Dicke model of 5 qubits with a direct dipole coupling

N = 5 qubits with Pauli matrices X, Y, Z couple to an untruncated mode through q = a + a† and y = ΣXᵢ/√N. In units of a's quantum,
H = a†a + 2ΣZᵢ + 0.5qy − 0.25y².
Enclose the ground energy E over all spin sectors, and ⟨q²⟩.

Bounds and percentage ranges are rounded outwards (lower ends down, upper ends up), and product states' energies are rounded up. Gaps and percentage errors come from the printed numbers.

With |A|² = A†A, a†a = |a − a†|²/4 + q²/4 − 1/2, so the commuting coordinates x = (q, y) have the potential xᵀKx/4, with K = [1, 1; 1, −1]. The qubits' splitting is Δ = 4. If their total spin were an oscillator (Holstein–Primakoff), the squared frequencies would be the eigenvalues of diag(1, 4)(K + diag(0, 4)), so z² − 13z + 8 = 0 and z ≈ 0.648, 12.4. The unrounded roots estimate E as (Σ√z − 5)/2 − 10 ≈ −10.34032. A product state with ⟨X⟩ = 0, and each mode in its best Gaussian state, gives E ≤ −10.25000. Ritz's method on 486 permutation-symmetric states about it gives E ≤ −10.32963, a gain of C ≈ 0.0796.

From below, subtract |A|²/4 for one operator A on each mode and each qubit, as if the ground state were a Gaussian in x.
For a: A = (a − a†) + 0.895q + 0.225y. Its commutator leaves (0.895 − 1)/2 = −0.0525.
For a qubit: A = −icY + 2.064(X − y/√5) + (0.446q + 1.791y)/√5. Its own X has the weight 2.064 + (1.791 − 2.064)/5 = 2.0094, so c = 4/2.0094 ≈ 1.990644 makes the commutator supply 2Z. In the sum over the group, Σ(X − y/√N)² = N − y² and its cross terms cancel, so the group costs 5(c² + 2.064²)/4 ≤ 10.27845.
Let W's rows be the linear forms in x that end each A. What is left of K is
K + diag(0, 2.064²) − WᵀW = [0.000059, −0.000161; −0.000161, 0.00179].
That is positive semidefinite, with the nonzero pivots 5.9e-5, 0.0014, so E ≥ −0.0525 − 10.27845 = −10.33095.

With more digits, and with parts of W left out:
restriction | lower bound | gap/C | time
no x in the mode's A (adiabatic) | −10.764 | 5.5 | 10 ms
W diagonal | −10.915 | 7.4 | 9 ms
no q in the qubits' A | −10.560 | 2.9 | 10 ms
no y in the mode's A | −10.348 | 0.23 | 10 ms
no restriction | −10.33039 | 0.0095 | 10 ms
The oscillator estimate is too low by 12% to 14% of C.

Re-optimized squares give H + 0.05q² ≥ −10.27455 and H − 0.01q² ≥ −10.34248. Subtracting E ≤ −10.32963 and dividing shows 1.1016 ≤ ⟨q²⟩ ≤ 1.285 in the ground state, where a's vacuum has 1.

With one thing changed, and C taken afresh in each row:
change | product state's ⟨X⟩ | its energy | oscillator estimate | E | gap/C
mode–qubit couplings × 0.25 | 0 | −10.250000 | −10.272016 | [−10.267343, −10.267315] | 0.0016
× 0.5 | 0 | −10.250000 | −10.284529 | [−10.279049, −10.278965] | 0.0029
× 0.75 | 0 | −10.25000 | −10.30654 | [−10.29949, −10.29922] | 0.0055
× 1.5 | 0 | −10.2500 | −10.4712 | [−10.4416, −10.4354] | 0.033
× 2 | 0.553 | −10.416 | unstable | [−10.811, −10.704] | 0.37
each N × 4 | 0 | −40.25000 | −40.34032 | [−40.33765, −40.33737] | 0.0032
each N × 20 | 0 | −200.250000 | −200.340321 | [−200.339782, −200.339714] | 7.6e-4